Overlapping pair projectors on a hexagon

Each site has d states, and Pᵢⱼ projects two sites on the pair state (i,j) = Σₖ|kk⟩/√d. Enclose the lowest eigenvalue E₀ of
  (a) H = −P₁₂ − P₁₆ − P₂₃ − 4P₃₄ − 4P₄₅ − P₅₆, with d = 5
  (b) H = −P₁₂ − P₁₆ − P₂₃ − P₃₄ − P₄₅ − P₅₆, with d = 5
  (c) H = −2P₁₂ − P₁₆ − P₂₃ − P₃₄ − 2P₄₅ − P₅₆, with d = 5
  (d) H = −P₁₂ − 3P₁₆ − 4P₂₃ − 3P₃₄ − P₄₅ − 4P₅₆, with d = 4

Bounds are rounded outwards (lower ones down, upper ones up). Percentages come from the rounded numbers as printed.

(a) Giving each term its own lowest eigenvalue, E₀ ≥ −12. Two projectors that share a site obey PP′P = P/d², so their ranges overlap by 1/d. Divide each bond's coupling into weights w for its two ends. Around one site, Σ wP is then at most the top eigenvalue of the Gram matrix with diagonal w and other entries √(ww′)/d. That matrix is diagonal plus rank one, so a number λ, no less than any w, is at least that eigenvalue if Σ w/(dλ − (d − 1)w) ≤ 1. Split −H into the left sides of
  P₁₂ + P₁₆ ≤ 1.2, as 1/2 + 1/2 = 1
  P₂₃ + P₃₄ ≤ 1.2, as 1/2 + 1/2 = 1
  3P₃₄ + 3P₄₅ ≤ 3.6, as 3/6 + 3/6 = 1
  P₄₅ + P₅₆ ≤ 1.2, as 1/2 + 1/2 = 1
So E₀ ≥ −36/5 = −7.2.

For an upper bound, take 2a + b + c with a = (1,2)(3,4)(5,6), b = (1,2)(3,6)(4,5), c = (1,6)(2,3)(4,5). Two such products, drawn together, form loops, and overlap by d^(loops − pairs). Pᵢⱼ multiplies that by 1 if i and j are an odd number of steps apart on a loop, by 1/d if an even number, and by 1/d² if on different loops. So
  ⟨a|H|a⟩ = −(6 + 6/25) = −156/25
  ⟨a|b⟩ = 1/5, ⟨a|H|b⟩ = −(1/5)(10 + 2/25) = −252/125
  ⟨a|c⟩ = 1/25, ⟨a|H|c⟩ = −(1/25)(12) = −12/25
  ⟨b|H|b⟩ = −(5 + 7/25) = −132/25
  ⟨b|c⟩ = 1/5, ⟨b|H|c⟩ = −(1/5)(7 + 5/25) = −36/25
  ⟨c|H|c⟩ = −(6 + 6/25) = −156/25
and ⟨H⟩ = [4·(−156/25) + 4·(−252/125) + 4·(−12/25) − 132/25 + 2·(−36/25) − 156/25]/[4 + 4·(1/5) + 4·(1/25) + 1 + 2·(1/5) + 1] = −771/115 ≤ −6.7043.

Hence −7.2 ≤ E₀ ≤ −6.7043, a gap of 8.0% of the trial energy's depth below the spectrum's mean (at −12/25).

(b) Term by term, E₀ ≥ −6. Split −H into the left sides of
  (1/2)P₁₂ + (1/2)P₁₆ ≤ 0.6, as 0.5/1 + 0.5/1 = 1
  (1/2)P₁₂ + (1/2)P₂₃ ≤ 0.6, as 0.5/1 + 0.5/1 = 1
  (1/2)P₂₃ + (1/2)P₃₄ ≤ 0.6, as 0.5/1 + 0.5/1 = 1
  (1/2)P₃₄ + (1/2)P₄₅ ≤ 0.6, as 0.5/1 + 0.5/1 = 1
  (1/2)P₄₅ + (1/2)P₅₆ ≤ 0.6, as 0.5/1 + 0.5/1 = 1
  (1/2)P₁₆ + (1/2)P₅₆ ≤ 0.6, as 0.5/1 + 0.5/1 = 1
So E₀ ≥ −18/5 = −3.6.

For an upper bound, take a + b with a = (1,2)(3,4)(5,6), b = (1,6)(2,3)(4,5). So
  ⟨a|H|a⟩ = −(3 + 3/25) = −78/25
  ⟨a|b⟩ = 1/25, ⟨a|H|b⟩ = −(1/25)(6) = −6/25
  ⟨b|H|b⟩ = −(3 + 3/25) = −78/25
and ⟨H⟩ = [−78/25 + 2·(−6/25) − 78/25]/[1 + 2·(1/25) + 1] = −42/13 ≤ −3.2307.

Hence −3.6 ≤ E₀ ≤ −3.2307, a gap of 12% of the trial energy's depth below the spectrum's mean (at −6/25).

(c) Term by term, E₀ ≥ −8. Split −H into the left sides of
  P₁₂ + P₁₆ ≤ 1.2, as 1/2 + 1/2 = 1
  P₁₂ + P₂₃ ≤ 1.2, as 1/2 + 1/2 = 1
  P₃₄ + P₄₅ ≤ 1.2, as 1/2 + 1/2 = 1
  P₄₅ + P₅₆ ≤ 1.2, as 1/2 + 1/2 = 1
So E₀ ≥ −24/5 = −4.8.

For an upper bound, take a + b + c with a = (1,2)(3,4)(5,6), b = (1,2)(3,6)(4,5), c = (1,6)(2,3)(4,5). So
  ⟨a|H|a⟩ = −(4 + 4/25) = −104/25
  ⟨a|b⟩ = 1/5, ⟨a|H|b⟩ = −(1/5)(6 + 2/25) = −152/125
  ⟨a|c⟩ = 1/25, ⟨a|H|c⟩ = −(1/25)(8) = −8/25
  ⟨b|H|b⟩ = −(4 + 4/25) = −104/25
  ⟨b|c⟩ = 1/5, ⟨b|H|c⟩ = −(1/5)(6 + 2/25) = −152/125
  ⟨c|H|c⟩ = −(4 + 4/25) = −104/25
and ⟨H⟩ = [−104/25 + 2·(−152/125) + 2·(−8/25) − 104/25 + 2·(−152/125) − 104/25]/[1 + 2·(1/5) + 2·(1/25) + 1 + 2·(1/5) + 1] = −2248/485 ≤ −4.6350.

Hence −4.8 ≤ E₀ ≤ −4.6350, a gap of 3.8% of the trial energy's depth below the spectrum's mean (at −8/25).

(d) Term by term, E₀ ≥ −16. Split −H into the left sides of
  P₁₂ + P₂₃ ≤ 1.25, as 1/2 + 1/2 = 1
  3P₂₃ + 3P₃₄ ≤ 3.75, as 3/6 + 3/6 = 1
  P₄₅ + P₅₆ ≤ 1.25, as 1/2 + 1/2 = 1
  3P₁₆ + 3P₅₆ ≤ 3.75, as 3/6 + 3/6 = 1
So E₀ ≥ −10.

For an upper bound, take a + b + c with a = (1,2)(3,4)(5,6), b = (1,4)(2,3)(5,6), c = (1,6)(2,3)(4,5). So
  ⟨a|H|a⟩ = −(8 + 8/16) = −17/2
  ⟨a|b⟩ = 1/4, ⟨a|H|b⟩ = −(1/4)(12 + 4/16) = −49/16
  ⟨a|c⟩ = 1/16, ⟨a|H|c⟩ = −(1/16)(16) = −1
  ⟨b|H|b⟩ = −(8 + 8/16) = −17/2
  ⟨b|c⟩ = 1/4, ⟨b|H|c⟩ = −(1/4)(12 + 4/16) = −49/16
  ⟨c|H|c⟩ = −(8 + 8/16) = −17/2
and ⟨H⟩ = [−17/2 + 2·(−49/16) + 2·(−1) − 17/2 + 2·(−49/16) − 17/2]/[1 + 2·(1/4) + 2·(1/16) + 1 + 2·(1/4) + 1] = −106/11 ≤ −9.6363.

Hence −10 ≤ E₀ ≤ −9.6363, a gap of 4.2% of the trial energy's depth below the spectrum's mean (at −1). Numerically (uncertified) E₀ ≈ −9.7532, so the lower bound has 68% of the slack.